Forces and potentials from energy bounds for ¹A₁, ³B₂ and ³A₁ in He₃H⁵⁺ (75° rhombus, R = 1.25 bohr)

Two electrons move in the continuum around fixed nuclei: He(1), He(2), H and He(3) go round a rhombus of side R, whose angle at He(1) is 75°, where R = 1.25. In atomic units Ĥ = h₁ + h₂ + 1/r₁₂, with h = −∇²/2 − 2/r_He(1) − 2/r_He(2) − 1/r_H − 2/r_He(3). Energies omit the nuclear repulsion, 2·2/1.25 + 2·4/1.25 + 4/1.522 + 2/1.983 ≈ 13.237. The point group is C2v, with He(1) at (0, 0, 0.85), He(2) at (0, 0.76, −0.14), H at (0, 0, −1.13) and He(3) at (0, −0.76, −0.14). In each of the sectors ¹A₁ (totally symmetric), ³B₂ (transforming like y) and ³A₁, the levels are E₀ ≤ E₁ ≤ …, with each multiplet counted once. What does an enclosure of E₀ prove about the exact state?

Bounds are rounded outwards (lower ones and ρ down, upper ones up), and the factor 2λ + 2c − s is rounded up. Relative widths come from the printed numbers.

Certified lower bounds on the levels of h include −6.471 (1a₁), −5.085 (1b₂), −4.850 (2a₁), −3.319 (3a₁), −2.901 (4a₁) and −2.689 (2b₂). Their sums bound the levels of Ĥ, as the repulsion is positive. Bazley's projection, 1/r₁₂ ≥ (Q r₁₂ Q)⁻¹ with Q spanned by the pairs of 39 orbitals, restores part of it:

sector | some low configurations without repulsion | Bazley's E₀ ≥ | Bazley's E₁ ≥
¹A₁ | (1a₁)² −12.942, 1a₁ 2a₁ −11.321, (1b₂)² −10.170 | −11.936 | −10.279
³B₂ | 1a₁ 1b₂ −11.556, 1b₂ 2a₁ −9.935, 1a₁ 2b₂ −9.160 | −10.848 | −9.227
³A₁ | 1a₁ 2a₁ −11.321, 1a₁ 3a₁ −9.790, 1a₁ 4a₁ −9.372 | −10.604 | −9.137

A normalized ψ of K correlated Gaussians has λ = ⟨Ĥ⟩ and r = (Ĥ − λ)ψ. Even with half its kinetic energy, h is certified to stay above −8.6. So with T the electrons' kinetic energy and any s > 0, Ĥ + c ≥ (T + s)/2 for c = 17.2 + s/2. Given ρ ≤ E₁ and μ ≥ ⟨r|(Ĥ + c)⁻¹|r⟩, the weighted Temple inequality bounds λ − E₀ by ε = μ(ρ + c)/(ρ − λ). Where Bazley's bound on E₀ is closer, ε is the distance to that. The part χ of ψ orthogonal to the exact state lies above ρ and has ⟨χ|Ĥ − E₀|χ⟩ ≤ ε, so ‖χ‖² ≤ b = ε/(ρ − λ) and ⟨χ|T|χ⟩ ≤ τ = 2ε + (2λ + 2c − s)b. By hydrogen's inequality ⟨χ|1/r|χ⟩ ≤ ‖χ‖‖∇χ‖, its 1/r₁₂ is at most √(bτ), and its Σ1/r over both electrons twice that. For an operator A ≥ 0, √⟨A⟩ obeys the triangle inequality, so the exact mean lies between the two values (√⟨ψ|A|ψ⟩ ± √⟨χ|A|χ⟩)², once the larger is divided by 1 − b. Each step is rounded outwards, with μ covering the rounding of λ, and each ± has one more unit in its last digit for the rounding of the root before it.

¹A₁ has ρ = −10.279, s = 2 and c = 18.2. Some smaller bases give:

K | λ | μ | ε | b | τ | √(T in ψ) ± √τ | exact T
32 | −11.8924 | 0.00529 | 0.0260 | 0.0162 | 0.225 | 1.944 ± 0.476 | [2.1, 6.0]
64 | −11.89421 | 0.000860 | 0.00422 | 0.00262 | 0.0363 | 1.944 ± 0.192 | [3.0, 4.6]
128 | −11.894486 | 9.68×10⁻⁵ | 0.000475 | 0.000295 | 0.00409 | 1.9445 ± 0.0641 | [3.53, 4.04]

At K = 256 (98 s), λ = −11.8945164 and μ = 1.18×10⁻⁵. Rounding up, ε = 0.0000579, b = 0.0000579/1.6155164 = 3.59×10⁻⁵, τ = 2·0.0000579 + 10.62·3.59×10⁻⁵ = 0.000498 and √(bτ) = 0.000134.

A | mean in ψ | its root ± √(bound in χ) | exact mean | relative width
T | 3.78131 | 1.9446 ± 0.0225 | [3.69, 3.87] | 4.8%
1/r₁₂ | 0.96820 | 0.9840 ± 0.0117 | [0.945, 0.992] | 4.9%
Σ1/r_He(1) | 2.56218 | 1.6007 ± 0.0165 | [2.50, 2.62] | 4.7%
Σ1/r_He(2) | 2.48483 | 1.5763 ± 0.0165 | [2.43, 2.54] | 4.4%
Σ1/r_H | 1.58036 | 1.2571 ± 0.0165 | [1.539, 1.623] | 5.3%

³B₂ has ρ = −9.227, s = 5 and c = 19.7. Some smaller bases give:

K | λ | μ | ε | b | τ | √(T in ψ) ± √τ | exact T
32 | −10.8347 | 0.00279 | 0.0133 | 0.00828 | 0.133 | 2.263 ± 0.366 | [3.5, 7.0]
64 | −10.83587 | 0.000409 | 0.00267 | 0.00166 | 0.0265 | 2.264 ± 0.164 | [4.4, 6.0]
128 | −10.836037 | 5.51×10⁻⁵ | 0.000359 | 0.000224 | 0.00357 | 2.2636 ± 0.0599 | [4.85, 5.40]

At K = 256 (100 s), λ = −10.8360551 and μ = 8.10×10⁻⁶. Rounding up, ε = 0.0000528, b = 0.0000528/1.6090551 = 3.29×10⁻⁵, τ = 2·0.0000528 + 12.73·3.29×10⁻⁵ = 0.000525 and √(bτ) = 0.000132.

A | mean in ψ | its root ± √(bound in χ) | exact mean | relative width
T | 5.12407 | 2.2636 ± 0.0231 | [5.01, 5.23] | 4.3%
1/r₁₂ | 0.70031 | 0.8368 ± 0.0116 | [0.680, 0.720] | 5.7%
Σ1/r_He(1) | 2.07823 | 1.4416 ± 0.0164 | [2.031, 2.126] | 4.6%
Σ1/r_He(2) | 2.74535 | 1.6569 ± 0.0164 | [2.69, 2.81] | 4.4%
Σ1/r_H | 1.52257 | 1.2339 ± 0.0164 | [1.482, 1.564] | 5.4%

³A₁ has ρ = −9.137, s = 5 and c = 19.7. Some smaller bases give:

K | λ | μ | ε | b | τ | √(T in ψ) ± √τ | exact T
32 | −10.5887 | 0.00485 | 0.0153 | 0.0106 | 0.171 | 2.204 ± 0.415 | [3.2, 7.0]
64 | −10.59080 | 0.000834 | 0.00606 | 0.00417 | 0.0673 | 2.205 ± 0.261 | [3.7, 6.2]
128 | −10.591117 | 0.000102 | 0.000741 | 0.000510 | 0.00823 | 2.2046 ± 0.0909 | [4.46, 5.28]

At K = 256 (94 s), λ = −10.5911531 and μ = 1.36×10⁻⁵. Rounding up, ε = 0.0000988, b = 0.0000988/1.4541531 = 6.80×10⁻⁵, τ = 2·0.0000988 + 13.22·6.80×10⁻⁵ = 0.00110 and √(bτ) = 0.000274.

A | mean in ψ | its root ± √(bound in χ) | exact mean | relative width
T | 4.86050 | 2.2047 ± 0.0333 | [4.71, 5.01] | 6.2%
1/r₁₂ | 0.70721 | 0.8410 ± 0.0167 | [0.679, 0.736] | 8.1%
Σ1/r_He(1) | 2.94085 | 1.7149 ± 0.0236 | [2.86, 3.03] | 5.8%
Σ1/r_He(2) | 2.15242 | 1.4671 ± 0.0236 | [2.08, 2.23] | 7.0%
Σ1/r_H | 1.66747 | 1.2913 ± 0.0236 | [1.60, 1.73] | 7.8%

The total energy E is E₀ ∈ [λ − ε, λ] plus the centres' own [13.2366, 13.2367]. The virial theorem gives the force on a uniform stretch, −R dE/dR = E + ⟨T⟩:

state | E | E + ⟨T⟩ | dE/dR | the frame tends to
¹A₁ | [1.3420, 1.3422] | [5.0320, 5.2122] | [−4.17, −4.02] | expand
³B₂ | [2.4004, 2.4007] | [7.4104, 7.6307] | [−6.11, −5.92] | expand
³A₁ | [2.6453, 2.6456] | [7.3553, 7.6556] | [−6.13, −5.88] | expand

The exact means are ordered (with chains of overlapping ones in braces) as follows.
T: ¹A₁ < {³A₁, ³B₂}
1/r₁₂: {³A₁, ³B₂} < ¹A₁
Σ1/r_He(1): ³B₂ < ¹A₁ < ³A₁
Σ1/r_He(2): ³A₁ < ¹A₁ < ³B₂
Σ1/r_H: {³B₂, ¹A₁, ³A₁}, where ³B₂ lies below ³A₁